A one-dimensional cluster A₆B with contact forces

The real line holds six bosons A of mass 5 and one particle B of mass 3. H = Σpᵢ²/2mᵢ + Σgᵢⱼδ(xᵢ − xⱼ) over 21 pairs (ħ = 1), where g(AA) = 0 and g(AB) = −1. Is A₆B stable, and where is the bottom E of its spectrum?

Decimal bounds, including those on the margin of stability, are rounded outwards (lower ones down, upper ones up). Percentages come from the printed bounds.

A pair of reduced mass μ has the cusp exp(−κ|x|), with κ = −μg: κ(AA) = 0 × 5/2 = 0 and κ(AB) = 1 × 15/8 = 15/8. So AB is bound at −½ × 15/8 × 1 = −15/16.

Hall–Post: the internal kinetic energy is the sum of the pairs' relative ones with weights (mᵢ + mⱼ)/33, and each weight divides that pair's energy. That gives E ≥ −6 × (15/16)/(8/33) = −1485/64 ≥ −23.2032.

Barta: E is at least the least Hψ/ψ of any positive ψ. The product ψ of the 21 cusps cancels every δ, and decays in each gap at the rate a = Σκ of the pairs spanning it. With vᵢ = −∂ᵢ ln ψ/mᵢ, the four orderings up to reflection have
ordering | a | v | Hψ/ψ = −Σ½mv² | probability
AAAAAAB | 15/8, 15/4, 45/8, 15/2, 75/8, 45/4 | −3/8, −3/8, −3/8, −3/8, −3/8, −3/8, 15/4 | −45/128 − 45/128 − 45/128 − 45/128 − 45/128 − 45/128 − 675/32 = −1485/64 | 1/32
AAAAABA | 15/8, 15/4, 45/8, 15/2, 75/8, 15/8 | −3/8, −3/8, −3/8, −3/8, −3/8, 5/2, 3/8 | −45/128 − 45/128 − 45/128 − 45/128 − 45/128 − 75/8 − 45/128 = −735/64 | 3/16
AAAABAA | 15/8, 15/4, 45/8, 15/2, 15/4, 15/8 | −3/8, −3/8, −3/8, −3/8, 5/4, 3/8, 3/8 | −45/128 − 45/128 − 45/128 − 45/128 − 75/32 − 45/128 − 45/128 = −285/64 | 15/32
AAABAAA | 15/8, 15/4, 45/8, 45/8, 15/4, 15/8 | −3/8, −3/8, −3/8, 0, 3/8, 3/8, 3/8 | −45/128 − 45/128 − 45/128 − 45/128 − 45/128 − 45/128 = −135/64 | 5/16
The least value, in AAAAAAB, proves E ≥ −1485/64 ≥ −23.2032. The probabilities go as 1/Πa, halved for AAABAAA with no separate mirror image, and averaging gives E ≤ −45/8 = −5.6250.

The v need not be a gradient. Squaring ∂ᵢ + mᵢvᵢ proves E ≥ −max Σ½mv² whenever the separation speeds of two neighbours, before and after their exchange, add up to at least −2g: 0 for AA and 2 for AB. The optimum rounds to this, with v reversed and negated in mirror images.
ordering | v | Σ½mv²
AAAAAAB | −0.22, −0.22, −0.22, −0.22, −0.22, −0.22, 2.17 | 7.78935
AAAAABA | −0.39, −0.39, −0.39, −0.39, −0.39, 1.45, 1.06 | 7.864
AAAABAA | −0.55, −0.55, −0.55, −0.55, 0.73, 0.89, 0.89 | 7.78485
AAABAAA | −0.72, −0.72, −0.72, 0, 0.72, 0.72, 0.72 | 7.776
In AAAABAA, for instance, AA has 2 × 0 = 0, AB has 1.28 + 0.72 = 2 with AAABAAA and BA has 0.16 + 1.84 = 2 with AAAAABA. Hence E ≥ −7.864.

For an upper bound, let the rate in a gap depend freely on the two groups that it separates: a = 3.3 for A–A₅B, 7.9 for B–A₆, 6 for A₂–A₄B, 8.7 for AB–A₅, 7.8 for A₃–A₃B and 8.8 for A₂B–A₄.
ordering | probability, rounded to sum to 1 | v | Σ½mv² | contacts Σga
AAAAAAB | 0.1134 | −0.66, −0.54, −0.36, −0.2, 0.02, 0.16, 79/30 | 12.71 | −7.9
AAAAABA | 0.2713 | −0.66, −0.54, −0.36, −0.2, 0.02, 1.8, 0.66 | 8.192 | −8.7 − 3.3 = −12
AAAABAA | 0.3934 | −0.66, −0.54, −0.36, −0.2, 14/15, 0.54, 0.66 | 5.367 | −8.8 − 6 = −14.8
AAABAAA | 0.2219 | −0.66, −0.54, −0.36, 0, 0.36, 0.54, 0.66 | 4.284 | −7.8 − 7.8 = −15.6
The unrounded entries give E ≤ −6.7107, and sums of 3, 8 and 24 such functions, which lack in–out correlation between identical particles, give −6.7389, −6.7876 and −6.8114 (0.67 s).

Against E ≤ −6.8114, relative gaps are 241% for Hall–Post, 241% for Barta and 15% for the unrounded v, whose bound is −7.8073 (10 ms). Uncertified, the optimum's multipliers (and the trial state) give probability 0.314 (0.390) to AAAABAA, 0.290 (0.277) to AAAAABA and 0.161 (0.211) to AAABAAA, the trial state's three likeliest orderings, while ⟨δ⟩ is 1.30 (1.52) for AA and 2.60 (2.27) for AB.

The same bound on the fragments gives thresholds of at least −6.2785 for A + A₅B, at least −4.8078 for A₂ + A₄B, at least −3.4095 for A₃ + A₃B, at least −2.1061 for A₂B + A₄, −15/16 for AB + A₅ and 0 for B + A₆. So A₆B is stable, by at least 0.5329, or about 7.8% of |E|.